The Hartree–Fock weight in 3-borylthiophene, from energy moments

3-Borylthiophene, C₄H₅BS, is the planar ring S–CH–C(BH₂)–CH–CH, numbered 1 to 5 in that order, with B6 on C3. The ring atoms lie on a circle in the yz plane, with z pointing from its centre to S1 and numbers increasing from +z towards +y, and outside bonds are radial (120° angles within substituents). It has S1–C2 = 1.70, C2–C3 = 1.40, C3–C4 = 1.44, C4–C5 = 1.38, C5–S1 = 1.72, C3–B6 = 1.54, C–H = 1.09 and B–H = 1.19 Å. Ĥ is the Coulomb Hamiltonian of 6 π electrons (44 more are frozen) in 6 orbitals: π₁² π₂² π₃² of Hartree–Fock (RHF) in cc-pVDZ, and the 3 virtual π combinations closest to the STO-3G space. Its rounded integrals define a finite-basis problem, not the continuum one. Energies are in mEh, with totals counted from E(RHF) = −576.570 Eh. The Fock levels are π₁ −527 (33% on S1), π₂ −349 (50% on S1), π₃ −336 (38% on C5), π₄ 162 (48% on B6), π₅ 245 (35% on C5) and π₆ 402 (41% on C3). Percentages are uncertified weights of orbitals on atoms and, below, of vectors in excitations i → a of the RHF determinant (only the largest are listed).

ψ is the lowest of 175 ¹A′ states (in Cs), with energy E₀. Bound w = |⟨Φ|ψ⟩|², for the RHF determinant Φ, from its Lanczos coefficients a_k (diagonal) and b_k, which encode its energy moments, and a sharp floor under the second level. Bounds are rounded outwards. Widths are taken from the printed bounds; other table entries, intermediate steps and diagnostics use unrounded values.

As exceptions, (V/D)², the share of the variance and the share of the slack come from the printed numbers.

The second ¹A′ level (44% π₂ → π₄), rounded down, is β = 226. A verified Cholesky factorization of Ĥ − β plus a rank-one term proves that only ψ lies below it (this step needs the whole matrix, and is not timed below). So w is Φ's whole weight below 226. These are the heaviest excitations in ψ, each with the norm V and mean energy D of its part of ĤΦ, and the first-order weight (V/D)² (all uncertified):
excitation | coupling V | energy D | (V/D)² | weight in ψ
π₃² → π₅² | 64 | 740 | 0.0075 | 0.0086
π₃² → π₄² | 49 | 738 | 0.0044 | 0.0064
π₃² → π₄ π₅ | 34 | 710 | 0.0023 | 0.0050
π₂ π₃ → π₅ π₆ | 51 | 912 | 0.0031 | 0.0039
π₁ π₃ → π₅ π₆ | 51 | 1186 | 0.0018 | 0.0037

Their V² make up 36% of the variance, b₁² = 187.67². With a₁ = 0, Cantelli's inequality gives w ≥ 226²/(226² + 187.67²) ≈ 0.591. Next, a₂ = 822.59, so the Ritz values are 411.295 ∓ √(411.295² + 187.67²) = −40.79 and 863.38. As E₀ is below the first, averaging (Ĥ − 863.38)² in Φ gives w ≤ (187.67² + 863.38²)/904.17² ≈ 0.955 (Gauss). For the other side, the pivots of the Lanczos matrix minus β start from d₁ = −226, with d₂ = 822.59 − 226 + 187.67²/226 = 752.4. Closing the chain with a* = β + b₂²/d₂ = 226 + 312.26²/752.4 = 355.6 makes β an eigenvalue, with the levels −55, 226 and 1007.2 (Gauss–Radau) and the lowest eigenvector (1, −0.2932, 0.2230). No spectrum with these moments has less weight below β (Chebyshev–Markov–Stieltjes), so w ≥ 1/(1 + 0.2932² + 0.2230²) ≈ 0.880.

Repeating this for 8 steps (0.4 ms to find a_k and b_k), the lowest levels also enclose E₀ (Lehmann, Ritz). The last column uses the uncertified w = 0.94025:
k | a_k | b_k | d_k | a* | E₀ ≥ | E₀ ≤ | w ≥ | w ≤ | width/(1 − w)
1 | 0 | 188 | −226 | 70 | −155.9 | 0 | 0.591 | 1 | 6.8
2 | 823 | 312 | 752 | 356 | −55.1 | −40.7 | 0.880 | 0.955 | 1.3
3 | 1272 | 501 | 917 | 500 | −46.7 | −44.4 | 0.928 | 0.945 | 0.28
4 | 1461 | 602 | 961 | 603 | −45.43 | −44.99 | 0.9377 | 0.9415 | 0.064
5 | 1615 | 757 | 1012 | 793 | −45.23 | −45.10 | 0.9395 | 0.9408 | 0.022
6 | 1919 | 1030 | 1127 | 1168 | −45.180 | −45.138 | 0.94000 | 0.94048 | 0.0080
7 | 2180 | 851 | 1012 | 942 | −45.166 | −45.152 | 0.94017 | 0.94035 | 0.0030
8 | 1792 | 788 | 850 | 956 | −45.1614 | −45.1574 | 0.940226 | 0.940288 | 0.0010

At k = 3, 72% of the slack is in the lower bound, whose spectrum puts 0.026 at 226. The true second level has 5.7×10⁻⁵, and the heaviest excited levels have 0.0072 at 533 (12% π₃² → π₄ π₅), 0.011 at 612 (27% π₁ → π₆) and 0.0050 at 756 (12% π₁ π₃ → π₄ π₅), uncertified. Lowering β to 90 or 9 would leave w ≥ 0.897 or 0.740. Knowing E₀ = −45.16 would give Eckart's w ≥ 226/271.16 ≈ 0.833, and Gordon's w ≤ 1/(1 + (45.16/187.67)²) ≈ 0.946, and then [0.930, 0.942] at k = 2, [0.9388, 0.9406] at k = 3 and [0.93998, 0.94034] at k = 4.